The hyperfine ground state of a trapped electron with 68 nuclei

A spin 1/2, S₁, has H = Σ A S₁·I (model values, MHz) with 8 × ²³Na (I = 3/2, A = 60), 12 × ³⁵Cl (I = 3/2, A = 20), 12 × ¹⁹F (I = 1/2, A = 15), 12 × ²³Na (I = 3/2, A = 5) and 24 × ²³Na (I = 3/2, A = 4). Bound the lowest energy E₀.

Bounds are rounded outwards (lower ones down, upper ones up), term by term in the sums for δ. Errors come from the printed bounds.

E₀ is at least the sum of the minima of H's parts, and for spins a ≤ b a dot product lies between −a(b+1) and ab. Nucleus by nucleus, E₀ ≥ −8×60×(1/2)×(3/2 + 1) − 12×20×(1/2)×(3/2 + 1) − 12×15×(1/2)×(1/2 + 1) − 12×5×(1/2)×(3/2 + 1) − 24×4×(1/2)×(3/2 + 1) = −1230.

Call the groups' total spins S₂ to S₆. A star of bonds has no sign problem, so by Perron–Frobenius the ground state has each at its largest size, K = 8×3/2 = 12 for S₂, 12×3/2 = 18 for S₃, 12×1/2 = 6 for S₄, 12×3/2 = 18 for S₅ and 24×3/2 = 36 for S₆. Lieb–Mattis gives its total spin, S = |12 + 18 + 6 + 18 + 36 − 1/2| = 179/2. The collinear state gives E₀ ≤ −(1/2)×(60×12 + 20×18 + 15×6 + 5×18 + 4×36) = −702, and group by group E₀ ≥ −60×(1/2)×(12 + 1) − 20×(1/2)×(18 + 1) − 15×(1/2)×(6 + 1) − 5×(1/2)×(18 + 1) − 4×(1/2)×(36 + 1) = −754.

Slice the couplings into nested layers, each with one coupling to a sum of spins S(…):
  40 S₁·S₂ ≥ −40×(1/2)×(12 + 1) = −260
  5 S₁·S(2,3) ≥ −5×(1/2)×(30 + 1) = −77.5
  10 S₁·S(2,3,4) ≥ −10×(1/2)×(36 + 1) = −185
  S₁·S(2,3,4,5) ≥ −1×(1/2)×(54 + 1) = −27.5
  4 S₁·S(2…6) ≥ −4×(1/2)×(90 + 1) = −182
So E₀ ≥ −732.

For spin 1/2 and A > 0 the ground state has every group up and the central spin down, mixed with single flip-flops. Its energy is −ΣAK/2 − δ, where the secular equation reads δ = Σ A²K/(2ΣAK + 2δ − A). Here 2ΣAK = 2808 and A²K = 60²×12 = 43200, 20²×18 = 7200, 15²×6 = 1350, 5²×18 = 450, 4²×36 = 576. The right side falls with δ, so upper and lower bounds alternate, starting from half the largest A:
  δ ≤ 30 gives δ ≥ 43200/2808 + 7200/2848 + 1350/2853 + 450/2863 + 576/2864 ≥ 15.38 + 2.52 + 0.47 + 0.15 + 0.2 = 18.72
  δ ≥ 18.72 gives δ ≤ 43200/2785.44 + 7200/2825.44 + 1350/2830.44 + 450/2840.44 + 576/2841.44 ≤ 15.51 + 2.55 + 0.48 + 0.16 + 0.21 = 18.91
  δ ≤ 18.91 gives δ ≥ 43200/2785.82 + 7200/2825.82 + 1350/2830.82 + 450/2840.82 + 576/2841.82 ≥ 15.507 + 2.547 + 0.476 + 0.158 + 0.202 = 18.89
  δ ≥ 18.89 gives δ ≤ 43200/2785.78 + 7200/2825.78 + 1350/2830.78 + 450/2840.78 + 576/2841.78 ≤ 15.508 + 2.548 + 0.477 + 0.159 + 0.203 = 18.895
So E₀ ≥ −(2808/4 + 18.895) = −720.895, and E₀ ≤ −720.89.

From above, couple spins of sizes a and b to c (a ⊗ b → c), step by step. In a coupled state Sᵢ acts as gᵢS(X) (projection theorem), with g = 1 at first. Joining X to Y adds the energy G times the product S(X)·S(Y), where G = Σ A gᵢgⱼ over the bonds between them:
  Align S(2,3,4) to 36: g = 1/6 for spin 6, 1/3 for spin 12 and 1/2 for spin 18.
  Align S(5,6) to 54: g = 1/3 for spin 18 and 2/3 for spin 36.
  S₁ with S(2,3,4), 1/2 ⊗ 36 → 71/2: product (1295.75 − 0.75 − 1332)/2 = −18.5, G = 60×(1/3) + 20×(1/2) + 15×(1/6) = 32.5, energy −601.25; g scales by (0.75 − 18.5)/1295.75 = −1/73 and 74/73.
  S(1,2,3,4) with S(5,6), 71/2 ⊗ 54 → 179/2: product (8099.75 − 1295.75 − 2970)/2 = 1917, G = 5×(−1/73)×(1/3) + 4×(−1/73)×(2/3) = −13/219, energy −8307/73.
So E₀ ≤ −601.25 − 8307/73 < −715.04, with S = 179/2.

Diagonalizing 6 states certifies −720.8933 ≤ E₀ ≤ −720.8932 MHz. Measured from the upper end, and relative to the 18.8932 that it gains below the collinear state, the errors are 2695% for nuclei, 175% for groups, 59% for layers, <0.01% for δ's lower bound on E₀ and 31% for the coupled state. At total Sᶻ = 179/2, ⟨Sᶻ⟩ ≈ −0.487 for S₁, 11.989 for S₂, 17.998 for S₃, 6.000 for S₄, 18.000 for S₅ and 36.000 for S₆.